Moment hierarchy for the spin-1 Heisenberg model on an eight-coordinated tetragonal net, J = (1, 1, 0.5)

Spins 1 sit on an infinite eight-coordinated tetragonal net. Its 3D cell has four sites (A1 to A4), and A2(−1,0,−1) is A2 shifted by (−1,0,−1) cells. Each cell's 16 bonds form three symmetry classes:
class 1, J₁ = 1: A1–A2, A1–A2(−1,0,−1), A3–A4, A3–A4(1,0,1) (making chains)
class 2, J₂ = 1: A1–A3(−1,0,0), A1–A3(0,1,0), A1–A4, A1–A4(0,1,1), A2–A3, A2–A3(0,1,1), A2–A4(0,0,1), A2–A4(1,1,1) (making sheets)
class 3, J₃ = 0.5: A1–A1(1,1,1), A2–A2(0,1,0), A3–A3(1,0,0), A4–A4(0,0,1) (making chains)
H = Σ J Sᵢ·Sⱼ counts each bond once, with ħ = 1. Bound the ground-state energy per site, e.

Bounds and proved ranges are rounded outwards (lower ends down, upper ends up), and a tiny safety margin can shift even round values. Gaps and percentages come from the printed numbers.

Let c₁, c₂, c₃ be the means of ⟨S·S⟩ over each class. Then e = c₁ + 2c₂ + 0.5 c₃. Squares give a first bound. Their four-spin terms cancel by S×S = iS, and an unbonded pair is given its extreme S·S.
Let S be A1's spin, and L₁ the sum over A2, A2(−1,0,−1), L₂ the sum over A3(−1,0,0), A3(0,1,0), A4, A4(0,1,1) and L₃ the sum over A1(1,1,1), A1(−1,−1,−1). For U = −7.9 S − L₁ − L₂ − 0.48 L₃ + iS×(L₁ + L₂ + 0.48 L₃) and V = 7.9 + S·(L₁ + L₂ + 0.48 L₃),
  0 ≤ U†·U + V² = 187.23 + 44.4 S·L₁ + 44.4 S·L₂ + 22.0608 S·L₃ + 3L₁² + 6L₁·L₂ + 2.88 L₁·L₃ + 3L₂² + 2.88 L₂·L₃ + 0.6912 L₃².
On average S·L₁ = 2c₁, S·L₂ = 4c₂, S·L₃ = 2c₃, L₁² ≤ 6, L₁·L₂ ≤ 8, L₁·L₃ ≤ 4, L₂² ≤ 20, L₂·L₃ ≤ 8 and L₃² ≤ 6, so 88.8 c₁ + 177.6 c₂ + 44.1216 c₃ ≥ −351.9372.
Multiplying by 0.01126 gives e ≥ −3.96282 + R, with the remainder R = 0.00012 c₁ + 0.00023 c₂ + 0.0032 c₃ (rounded away from zero). Since c₁ ≥ −2, c₂ ≥ −2 and c₃ ≥ −2, R ≥ −0.0071. So e ≥ −3.9700.

Any state bounds e from above. These repeat a unit along the given cell vectors, perhaps with commuting or disjoint gates on top, so that interval arithmetic can evaluate them on the infinite lattice.
optimized unit | repeated by | e ≤
eight unentangled spins | (1,1,0) (1,0,1) (0,1,1) | −3.5 + 10⁻⁶
eight spins with 32 commuting gates exp(−iθSᶻSᶻ), one a bond, in local axes | (1,1,0) (1,0,1) (0,1,1) | −3.7402
two 8-site clusters | (1,2,1) (1,0,1) (1,0,−1) | −3.6241
two 8-site clusters joined by four 3-site and two 2-site gates | (1,2,1) (1,0,1) (1,0,−1) | −3.6759

The matrix ⟨P†Q⟩ over any list of operators is positive semidefinite in every state. A ground state averaged over symmetries keeps its energy, so entries can be equated under translations and 16 point operations, and many vanish or coincide by spin symmetries and time reversal. Optimizing over the remaining entries, or moments, is a semidefinite program, whose dual certificate is verified in interval arithmetic. The list is centred on A1, with 1 included, and reach is the sum of an operator's sites' distances from the centre, in bonds. For example, with A1, A2, A4 as sites 0 to 2, the matrix's real part, summed over components, includes
P \ Q | S₀ | S₁ | S₂ | iS₀×S₁ | iS₀×S₂
S₀ | 2 | c₁ | c₂ | −c₁ | −c₂
S₁ | c₁ | 2 | ⟨S₁·S₂⟩ | c₁ | 0
S₂ | c₂ | ⟨S₁·S₂⟩ | 2 | 0 | c₂
iS₀×S₁ | −c₁ | c₁ | 0 | 4 − c₁ − ⟨(S₀·S₁)²⟩ | 2⟨S₁·S₂⟩ − Re⟨(S₀·S₁)(S₀·S₂)⟩
iS₀×S₂ | −c₂ | 0 | c₂ | 2⟨S₁·S₂⟩ − Re⟨(S₀·S₁)(S₀·S₂)⟩ | 4 − c₂ − ⟨(S₀·S₂)²⟩

rung | operators added (how many) | moments | e ≥ | relative gap to −3.7402 | uncertified c₁, c₂, c₃ | seconds
1 | Sᵢ to reach 1 (9) | 11 | −7.0001 | 87% | −2.00, −2.00, −2.00 | <0.1
2 | Sᵢ to reach 2 (41) | 68 | −7.0001 | 87% | −2.00, −2.00, −2.00 | <0.1
3 | Sᵢ·Sⱼ on bonds to reach 1 (8) | 82 | −7.0001 | 87% | −2.00, −2.00, −2.00 | <0.1
4 | Sᵢ×Sⱼ on bonds to reach 1 (8) | 82 | −4.0091 | 7.2% | −1.16, −1.16, −1.08 | <0.1
5 | rank-2 SᵢSⱼ on bonds to reach 1 (8) | 82 | −4.0091 | 7.2% | −1.16, −1.16, −1.08 | <0.1
6 | products of spins two steps apart to reach 2 (180) | 1021 | −3.8582 | 3.2% | −1.12, −1.12, −1.02 | 0.9
7 | three-spin products to reach 2 (112) | 1288 | −3.8516 | 3.0% | −1.11, −1.12, −1.01 | 2
8 | Sᵢ·Sⱼ on bonds to reach 3 (64); Sᵢ×Sⱼ on bonds to reach 3 (64) | 3303 | −3.8220 | 2.2% | −1.11, −1.11, −1.01 | 24
Rank 2 is the symmetric traceless part of the tensor product, and pairs two steps apart get all three products. Three-spin products live on connected triples, as Sᵢ(Sⱼ·Sₖ) and Sᵢ·(Sⱼ×Sₖ). The levels of an eight-arm star require 2c₁ + 4c₂ + 2c₃ ≥ −9, but rungs 1, 2, 3, 4 and 5 have −16.00, −16.00, −16.00, −9.12 and −9.12. Rung 6 has −8.76.

Starting from rung 7's −3.8516, each group of operators is either dropped or extended by one shell, and the extensions' gains were used to choose rung 8:
operators | e ≥ if dropped | next reach (how many) | moments | e ≥ if extended
Sᵢ | −3.9932 | not run | – | –
Sᵢ·Sⱼ on bonds | −3.8605 | 3 (64) | 2018 | −3.8512
Sᵢ×Sⱼ on bonds | −3.8929 | 3 (64) | 2685 | −3.8222
rank-2 SᵢSⱼ on bonds | −3.8516 | not run | – | –
products of spins two steps apart | −3.9565 | not run | – | –
three-spin products | −3.8582 | not run | – | –
Dropping Sᵢ costs most, 0.1416 or 127% of that rung's gap. Of the extensions that were run, that of Sᵢ×Sⱼ on bonds gains most, 0.0294 or 26% of that rung's gap. Adding Sᵢ×Sⱼ on bonds gained 2.991 at first, but only 0.0413 of that is lost by dropping them now.

Rung 8 raises the −3.9700 worked out above to −3.8220, with a separate certificate that isn't printed. So −3.8220 ≤ e ≤ −3.7402, which is 0.2402 to 0.3220 below the unentangled state's −3.5. Quantum Monte Carlo on 864 sites at temperature 1/20 gives an uncertified −3.7751 ± 0.0007, 57% of the way from the lower bound to the upper. Minimizing and maximizing a mean under rung 7 and e ≤ −3.7402 bounds it too.
symmetry-averaged mean | rung 8, uncertified | best trial state | proved range
c₁ | −1.106 | −1.080 | −1.264 to −0.908
c₂ | −1.106 | −1.080 | −1.180 to −0.990
c₃ | −1.007 | −1.002 | −1.189 to −0.780
S·S on A1–A3 (2 steps) | 0.953 | not run | 0.823 to 0.998
S·S on A1–A2(−1,0,0) (2 steps) | 0.950 | not run | ≥ 0.747
S·S on A1–A1(1,0,0) (3 steps) | −0.950 | not run | −1.177 to −0.580
S·S on A1–A1(0,1,0) (3 steps) | −0.947 | not run | not run

At other values of J₃, rung 7 and a state with commuting gates, its repeating unit and angles chosen afresh for each row, give these bounds, beside the rung's uncertified means:
J₃ | e ≥ | e ≤ | relative gap | c₁ | c₂ | c₃ | S·S on A1–A3
−0.1 | −3.2830 | −3.1697 | 3.6% | −1.12 | −1.12 | −0.87 | 0.93
0.1 | −3.4627 | −3.3525 | 3.3% | −1.12 | −1.12 | −0.93 | 0.94
0.3 | −3.6528 | −3.5430 | 3.1% | −1.12 | −1.12 | −0.97 | 0.95
0.7 | −4.0577 | −3.9434 | 2.9% | −1.11 | −1.11 | −1.05 | 0.96
0.9 | −4.2702 | −4.1517 | 2.9% | −1.10 | −1.10 | −1.08 | 0.96
1.3 | −4.7110 | −4.5814 | 2.8% | −1.08 | −1.08 | −1.13 | 0.96